Consistent marginals for the XXZ chain in a longitudinal field

Each site n ∈ ℤ has a spin ½, with Pauli matrices Xₙ, Yₙ, Zₙ, and

H = Σₙ [XₙXₙ₊₁ + YₙYₙ₊₁ + 0.5 ZₙZₙ₊₁ − 1.5 Zₙ].

Bound the ground-state energy per site, e, by requiring a cluster's density matrix to look translation invariant.

Gaps and percentages come from the printed, rounded numbers.

On sites 1, 2, 3, sharing each term equally among its copies gives

K = (1/2) (X₁X₂ + X₂X₃ + Y₁Y₂ + Y₂Y₃) + (1/4) (Z₁Z₂ + Z₂Z₃) − (1/2) (Z₁ + Z₂ + Z₃),

whose translates add up to H. The sectors of K begin at −1.186 for even parity of the number of steps down from all spins up and −(3 + √33)/4 ≈ −2.1861 for odd. So e ≥ −2.187 (bounds are verified and rounded outwards). Averaged over translations, the true state has the same reduced density matrix (marginal) on sites 1, 2 and on 2, 3, and minimizing ⟨K⟩ under that condition raises the bound to −2. To see what matters, each row below requires one more operator to have the same mean on all its copies in the cluster. Each was picked for its gain and simplicity, from up to 13 tried at that step.

operator | copies' means in the previous optimal density matrix | e ≥ | part of the full gain so far
Zₙ | 0.59, −0.17, 0.59 | −2 | 100%

The multipliers of these conditions add terms that cancel between translates. Rounded, they give the certificate

K′ = 0.5 X₁X₂ + 0.5 X₂X₃ + 0.5 Y₁Y₂ + 0.5 Y₂Y₃ + 0.25 Z₁Z₂ + 0.25 Z₂Z₃ − 0.25 Z₁ − Z₂ − 0.25 Z₃.

On ↑↑↓, ↑↓↑, ↓↑↑, ↓↓↓ the matrix is [[−1, 1, 0, 0], [1, 0, 1, 0], [0, 1, −1, 0], [0, 0, 0, 2]]. The sectors of K′ begin at −1.732 for even parity and −2 for odd. So e ≥ −2.

On sites 1…4, equal shares give −23/12, and equal marginals on 1, 2, 3 and on 2, 3, 4 give −1.811.

operator | copies' means in the previous optimal density matrix | e ≥ | part of the full gain so far
Zₙ | 0.80, 0.20, 0.20, 0.80 | −1.832 | 80%
ZₙZₙ₊₁ | −0.53, −0.31, −0.53 | −1.812 | 99%

Rounded, the multipliers of these conditions give

K″ = 0.34 X₁X₂ + 0.32 X₂X₃ + 0.34 X₃X₄ + 0.34 Y₁Y₂ + 0.32 Y₂Y₃ + 0.34 Y₃Y₄ + 0.04 Z₁Z₂ + 0.42 Z₂Z₃ + 0.04 Z₃Z₄ − 0.16 Z₁ − 0.59 Z₂ − 0.59 Z₃ − 0.16 Z₄.

The sectors of K″ begin at −1.806 for even parity and −1.8173 for odd. So e ≥ −1.818. The last row's −1.812 uses the multipliers before rounding, and the full −1.811 uses all the conditions, in separate certificates.

Matrix-product states of bond dimension χ give e ≤ −1.687 (χ = 2), −1.710 (χ = 4), −1.713 (χ = 8) and −1.714 (χ = 16 to 32). The best product state found has −1.375, so the correlation energy is about 0.339. The table's three lower bounds impose no condition, equal means for the terms of H, and equal marginals. The gap from the third to −1.714 is given relative to the correlation energy.

cluster | states | no condition | terms of H | marginals | gap | time
1, 2 | 4 | −2.5 | −2.5 | −2.5 | 232% | 0.03 s
1, 2, 3 | 8 | −2.187 | −2 | −2 | 84% | 0.03 s
1…4 | 16 | −23/12 | −1.811 | −1.811 | 29% | 0.03 s
1…5 | 32 | −1.927 | −1.801 | −1.801 | 26% | 0.05 s
1…6 | 64 | −1.896 | −1.777 | −1.777 | 19% | 0.09 s
1…7 | 128 | −1.827 | −1.751 | −1.750 | 11% | 0.6 s

Hence −1.750 ≤ e ≤ −1.714. The lower bound comes from the marginals on sites 1…7, by a separate certificate that is not printed. On sites 1…7, operators outside H close 3% of the gap left at −1.751.

uncertified mean | optimum on 3 spins | on 7 | trial state
XₙXₙ₊₁ | −0.667 | −0.585 | −0.563
YₙYₙ₊₁ | −0.667 | −0.585 | −0.562
ZₙZₙ₊₁ | −0.333 | −0.321 | −0.289
Zₙ | 0.333 | 0.280 | 0.296

The optimum has entropy under 0.01 bits on sites 1, 2, 3 but 0.92 on 1, 2, a drop that no translation-invariant state can have. On 1…7 the drop is 0.29 bits.

With coefficient g on O = Zₙ, equal marginals within sites 1…6 and freshly optimized trial states with χ ≤ 16 give:

g | e ≥ | e ≤ | product state | gap | ⟨O⟩ at the optimum | in the trial state
−0.375 | −1.580 | −1.512 | −1.023 | 14% | 0.018 | 0.069
−0.75 | −1.608 | −1.552 | −1.094 | 12% | 0.132 | 0.141
−1.5 | −1.777 | −1.714 | −1.375 | 19% | 0.333 | 0.297
−2.25 | −2.042 | −2.006 | −1.844 | 22% | 0.451 | 0.495
−3 | −2.500001 | −2.499999 | −2.500000 | too little correlation energy | 0.760 | 1.000